Extended Bose–Hubbard model on the body-centred cubic lattice at fixed chemical potential: moment bootstrap

Each site of the infinite body-centred cubic lattice holds any number of bosons, n = b†b. A site has 8 neighbours.
H = −Σ_⟨ij⟩ (b_i†b_j + h.c.) + (2/3) Σ_⟨ij⟩ n_i n_j + 5 Σ n_i(n_i − 1) − 9 Σ n_i.
Bound e, the lowest energy per site over all particle numbers.

Bounds and proved ranges are rounded outwards (lower ends down, upper ends up). Gaps come from the rounded bounds.

For a first lower bound, dropping (b_i − b_j)†(b_i − b_j) ≥ 0 and n_i n_j ≥ 0 from every bond leaves 5n(n − 1) − 17n on each site. For n = 0, 1, 2, … this convex function starts 0, −17, −24, −21, −8, so e ≥ −24.

Trial states give the upper bounds −11.35 from a mean-field product with ⟨n⟩ = 1.28 and |⟨b⟩| = 1.07; −11.40 from a product of clusters of 4 sites.

The bootstrap works with the moments of a large periodic lattice's ground state, which stays a ground state when averaged over the space group, complex conjugation and the global phase. Let 1 be a neighbour of site 0, and average over the choices. Then
e = −9⟨n⟩ + 5⟨b†²b²⟩ − 8⟨b₀†b₁⟩ + (8/3)⟨n₀n₁⟩.
Minimizing this under constraints that the ground state obeys gives a lower bound. For any operators O, the matrix ⟨O†O′⟩ is positive (positivity), and ⟨[H, O]⟩ = 0 (stationarity). As no O can lower the energy, the matrix G(O, O′) = ½⟨O†[H, O′] + O′†[H, O]⟩ is positive too (stability). For example,
G(b, b) = 9⟨n⟩ − 10⟨b†²b²⟩ + 8⟨b₀†b₁⟩ − (16/3)⟨n₀n₁⟩
G(b†, b†) = −9 + (49/3)⟨n⟩ + 10⟨b†²b²⟩ − 8⟨b₀†b₁⟩ + (16/3)⟨n₀n₁⟩
G(n, n) = 8⟨b₀†b₁⟩
G(b², b²) = 8⟨b†²b²⟩ − 20⟨b†³b³⟩ + 16⟨b₀†²b₀b₁⟩ − (32/3)⟨b₀†²b₁†b₀²b₁⟩
G(b†b², b†b²) = −⟨b†²b²⟩ − 21⟨b†³b³⟩ − 10⟨b†⁴b⁴⟩ + 16⟨b₀†²b₀b₁⟩ − (16/3)⟨b₀†²b₁†b₀²b₁⟩ + 8⟨b₀†³b₀²b₁⟩ − (16/3)⟨b₀†³b₁†b₀³b₁⟩
G(b†², b†²) = −16 + (328/3)⟨n⟩ + 112⟨b†²b²⟩ + 20⟨b†³b³⟩ − 32⟨b₀†b₁⟩ + (128/3)⟨n₀n₁⟩ − 16⟨b₀†²b₀b₁⟩ + (32/3)⟨b₀†²b₁†b₀²b₁⟩
G(b, b†b²) = −⟨b†²b²⟩ − 10⟨b†³b³⟩ + 8⟨b₀†²b₀b₁⟩ − (16/3)⟨b₀†²b₁†b₀²b₁⟩

The first rung is positivity for the operators 1, b₀², b₀³, and b, b† and n on site 0 and its 8 neighbours. Later rungs add stationarity and stability, which grow with the moments in use, and these groups of operators with their adjoints (not counting any that the first rung has):
hops (16 operators): b_i†b_j, n_j on bonds at site 0
cubics (82 operators): b_i, n_i b_i, n_i b_j, b_i†b_j² on the hops' bonds
pairs (33 operators): b_i², b_i b_j there
quartics (49 operators): b_i†²b_i², b_i†²b_i b_j, n_i n_j there
integers: ⟨O†(n₀ − m)(n₀ − m − 1)O′⟩ is positive, for m = 0…3 and O of degree 2 or less
Each dual certificate is checked in interval arithmetic. Its residual is controlled by a priori bounds ⟨b†ᵏbᵏ⟩ ≤ 2.7, 4.6, 6.5, 8.1, … for k = 1, 2, …, which follow from G(bᵏ, bᵏ) ≥ 0.

Each row keeps the earlier constraints. Where there was a choice, the first column shows the gap that each candidate would leave, and the best was taken. Gaps to −11.40 are relative to the size of the best trial state's hopping energy, which is 9.10.
gap if added | added | moments | largest matrix | e ≥ | gap | seconds (other candidates excluded)
– | first rung | 11 | 10 | −15.79 | 48% | 0.04
– | stationarity and stability | 30 | 10 | −15.79 | 48% | 0.04
hops 11%, cubics 20%, pairs 48%, quartics 42%, integers 42% | hops | 124 | 26 | −12.38 | 11% | 0.2
cubics 7.0%, pairs 8.1%, quartics 6.6%, integers 11% | quartics | 291 | 75 | −12.00 | 6.6% | 0.8
cubics 5.6%, pairs 6.6%, integers 6.3% | cubics | 930 | 75 | −11.91 | 5.6% | 6
pairs 5.6%, integers 5.6% | integers | 930 | 75 | −11.91 | 5.6% | 5
– | pairs | 930 | 75 | −11.91 | 5.6% | 8
The last rung has 34 stationarity equations. Its gap is 8.4% without hops, 8.4% without stability, 6.3% without quartics, 6.2% without cubics and still 5.6% without any one of stationarity, integers or pairs.

Some optimal moments of the first and last rungs follow. They are uncertified, and quantities at an optimum use their unrounded values. Extremizing a moment on the last rung, with the energy held below the best trial state's, proves a range for it. A dash marks a first-rung moment that isn't in e, or a range that wasn't calculated.
moment | first rung | last rung | proved range
⟨n⟩ | 1.43 | 1.30 | 1.18 to 1.37
⟨b†²b²⟩ | 0.62 | 0.99 | 0.73 to 1.13
⟨b₀†b₁⟩ | 1.43 | 1.18 | 0.99 to 1.24
⟨n₀n₁⟩ | 2.059 | 1.618 | –
⟨b†³b³⟩ | – | 0.414 | –
At the last optimum, G(b, b†b²)² ≤ G(b, b) G(b†b², b†b²) reads 1.83² ≤ 2.65 × 4.63. The density is strictly between 1 and 2, which excludes a Mott insulator of integer filling. In all, −11.91 ≤ e ≤ −11.40. Fitted to the last rung's moments, the operator A ≈ b₀ + 0.57n₀b₀ − 0.15 Σ_j b_j + 0.0076n₀ Σ_j b_j − 0.051 Σ_j n_j b_j has ⟨A†A⟩ = 0.0021 before rounding, against 1.3 for its first term alone, so its square is a nearly tight constraint.

With stationarity, stability, hops, quartics and cubics added, at other chemical potentials:
coefficient of Σ n | e ≥ | trial state's e | ⟨n⟩
−4 | −6.28 | −5.84 | 0.83 to 1.03
−13/2 | −8.88 | −8.41 | 1.00 to 1.20
−23/2 | −15.37 | −14.82 | 1.35 to 1.54
−14 | −19.24 | −18.66 | 1.52 to 1.71